Order of two Bloch levels at Γ in a hexagonal lattice with space group P3̄m1

A particle in the infinite continuum has H = −∇² + V, with

V = 0.05 C₁ − 0.05 C₂
C₁ = cos z
C₂ = cos(x − z) + cos(y + z) + cos(x − y + z)

The coordinates are the phases bᵢ·r of the cell's reciprocal basis, so ∇² = ∂x² + ∂x∂y + ∂y² + 0.25∂z², with energies in units of ħ²b₁²/2m. Reciprocal vectors G = (h, j, l) have integer entries, and |G|² = h² + hj + j² + 0.25l².

At Bloch vector k = (0, 0, 0), sector A is even under (x, y, z) → (x − y, −y, −z), and odd under (−x + y, y, z). Sector B is odd under (−y, −x, z) and (y, x, −z). Bound their lowest levels, E_A and E_B, and Δ = E_B − E_A.

Bounds are rounded outwards (lower ones down, upper ones up). Percentages and bounds on Δ come from the printed numbers.

Term by term V ≥ −(0.05×1 + 0.05×3) = −0.2, and subdividing the cell proves V ≥ v = −0.181.

Sector A has symmetrized waves of kinetic energy 1, 1.25, 1.25, …, of which eleven are needed.

function | kinetic energy t | mean square
f₁ = sin x + sin(x − y) | 1 | 1
f₂ = sin(x + z) + sin(x − y − z) | 1.25 | 1
f₃ = sin(x − z) + sin(x − y + z) | 1.25 | 1
f₄ = sin(x + 2z) + sin(x − y − 2z) | 2 | 1
f₅ = sin(x − 2z) + sin(x − y + 2z) | 2 | 1
f₆ = sin(2x − y) | 3 | 1/2
f₇ = sin(x − 2y) + sin(x + y) | 3 | 1
f₈ = sin(2x − y) cos z | 3.25 | 1/4
f₉ = sin(x − 2y − z) + sin(x + y + z) | 3.25 | 1
f₁₀ = sin(2x − z) + sin(2x − 2y + z) | 4.25 | 1
f₁₁ = sin(2x − 2z) + sin(2x − 2y + 2z) | 5 | 1

C₁f₁ = (1/2) f₂ + (1/2) f₃
C₂f₁ = (1/2) f₂ + f₈ + (1/2) f₉ + (1/2) f₁₀
Vf₁ = 0.025 f₃ − 0.05 f₈ − 0.025 f₉ − 0.025 f₁₀
C₁f₃ = (1/2) f₁ + (1/2) f₅
C₂f₃ = (1/2) f₄ + f₆ + (1/2) f₇ + (1/2) f₁₁
Vf₃ = 0.025 f₁ − 0.025 f₄ + 0.025 f₅ − 0.05 f₆ − 0.025 f₇ − 0.025 f₁₁

So f₁ has energy θ = 1, and squared couplings (after normalization) w₃ = 0.025² = 0.000625, w₈ = 0.05²/4 = 0.000625, w₉ = 0.025² = 0.000625 and w₁₀ = 0.025² = 0.000625. Orthogonal to f₁ and f₃, H ≥ t + v ≥ 1.25 − 0.181 = 1.069. So E = 0.9966 is a lower bound if the Schur complement of H − E on f₁ and f₃ is nonnegative. Each other function lowers that by at most the product of its couplings over t + v − E, which leaves [[a, b], [b, c]], with
a = 0.0034 − 0.00125/2.0724 − 0.000625/3.0724 ≥ 0.00259
c = 0.2534 − 0.00125/0.8224 − 0.001875/1.8224 − 0.000625/3.8224 ≥ 0.25068
b = 0.025
As a > 0 and ac ≥ b², E_A ≥ 0.9966. From above, f₁ + u f₃ has energy (1 + 0.05 u + 1.25 u²)/(1 + u²), and u = −0.099 gives E_A ≤ 0.9976.

Sector B starts at t = 1, 1.25, 1.25, …, of which ten are needed.

function | t | mean square
g₁ = cos x − cos y | 1 | 1
g₂ = cos(x + z) − cos(y − z) | 1.25 | 1
g₃ = cos(x − z) − cos(y + z) | 1.25 | 1
g₄ = cos(x + 2z) − cos(y − 2z) | 2 | 1
g₅ = cos(2x − y + z) − cos(x − 2y + z) | 3.25 | 1
g₆ = sin(x + y) sin z | 3.25 | 1/4
g₇ = cos 2x − cos 2y | 4 | 1
g₈ = cos(2x − y + 2z) − cos(x − 2y + 2z) | 4 | 1
g₉ = sin(x + y) sin 2z | 4 | 1/4
g₁₀ = cos(2x − z) − cos(2y + z) | 4.25 | 1

C₁g₁ = (1/2) g₂ + (1/2) g₃
C₂g₁ = −(1/2) g₂ + (1/2) g₅ − g₆ + (1/2) g₁₀
Vg₁ = 0.05 g₂ + 0.025 g₃ − 0.025 g₅ + 0.05 g₆ − 0.025 g₁₀
C₁g₂ = (1/2) g₁ + (1/2) g₄
C₂g₂ = −(1/2) g₁ + (1/2) g₇ + (1/2) g₈ − g₉
Vg₂ = 0.05 g₁ + 0.025 g₄ − 0.025 g₇ − 0.025 g₈ + 0.05 g₉

Here θ = 1, and w₂ = 0.05² = 0.0025, w₃ = 0.025² = 0.000625, w₅ = 0.025² = 0.000625, w₆ = 0.05²/4 = 0.000625 and w₁₀ = 0.025² = 0.000625. Keeping g₁ and g₂, with E = 0.9825 below 1.25 − 0.181:
a = 0.0175 − 0.000625/0.0865 − 0.00125/2.0865 − 0.000625/3.0865 ≥ 0.00947
c = 0.2675 − 0.000625/0.8365 − 0.001875/2.8365 ≥ 0.26609
b = 0.05
As a > 0 and ac ≥ b², E_B ≥ 0.9825. From above, g₁ + u g₂ has energy (1 + 0.1 u + 1.25 u²)/(1 + u²), and u = −0.19 gives E_B ≤ 0.9904.

So far −0.0151 ≤ Δ ≤ −0.0062, which already puts B lower. Now let P project on a sector's n functions of least kinetic energy, listed above or not. Ritz's upper bound ignores the rest. Schur's lower bound keeps the couplings to them, but lowers V to −0.181 among them. Aronszajn's lowers W = V + 0.181 ≥ 0 to WP(PWP)⁻¹PW, and also bounds the second level, which Temple's inequality needs.

sector | n | Ritz (upper) | Schur | Aronszajn | Temple | (upper − best lower)/splitting | time
A | 1 | 1.0000 | 0.9911 | 0.9915 | 0.9637 | 90% | 4 ms
A | 3 | 0.99753 | 0.99669 | 0.99670 | 0.98995 | 8.8% | 4 ms
A | 7 | 0.99751 | 0.99669 | 0.99670 | 0.99003 | 8.5% | 4 ms
A | 16 | 0.99696 | 0.99674 | 0.99674 | 0.99445 | 2.3% | 4 ms
A | 41 | 0.99675800 | 0.99675797 | 0.99675797 | 0.99675723 | 0.00032% | 7 ms
B | 1 | 1.000 | 0.968 | 0.972 | 0.927 | 295% | 3 ms
B | 3 | 0.98807 | 0.98720 | 0.98721 | 0.98067 | 9.1% | 3 ms
B | 11 | 0.98749 | 0.98726 | 0.98726 | 0.98489 | 2.4% | 4 ms
B | 26 | 0.98727433 | 0.98727422 | 0.98727422 | 0.98727192 | 0.0012% | 5 ms

Hence −0.00948378 ≤ Δ ≤ −0.00948364, and B is lower. Among all the levels at this k (uncertified), E_A is shared by bands 8 and 9 and E_B is shared by bands 5 and 6.

First-order perturbation theory gives Δ = 0, missing the splitting. Second order gives 1 − 0.000625/0.25 − 0.00125/2.25 − 0.000625/3.25 ≈ 0.9967521 for A, which is provably too low, by about 0.062% of |Δ|. For B it gives 1 − 0.003125/0.25 − 0.00125/2.25 − 0.000625/3.25 ≈ 0.9867521, which is provably too low, by about 5.5% of |Δ|.

Against E_B ≈ 0.9872742 (from a more precise calculation), at n = 11 the Ritz value, 0.9874848, is 0.0002106 too high and the Schur bound, 0.9872634, is 0.0000108 too low. The omitted part of the state has mean kinetic energy 4.2 and mean potential −0.02 (uncertified), where the bound assumes −0.181. Giving every omitted function the least of their kinetic energies, 4, makes the Schur bound 0.9872456, which multiplies its error by 2.6. Using the floor −0.2 instead makes the Schur bound 0.9872620, which multiplies its error by 1.1.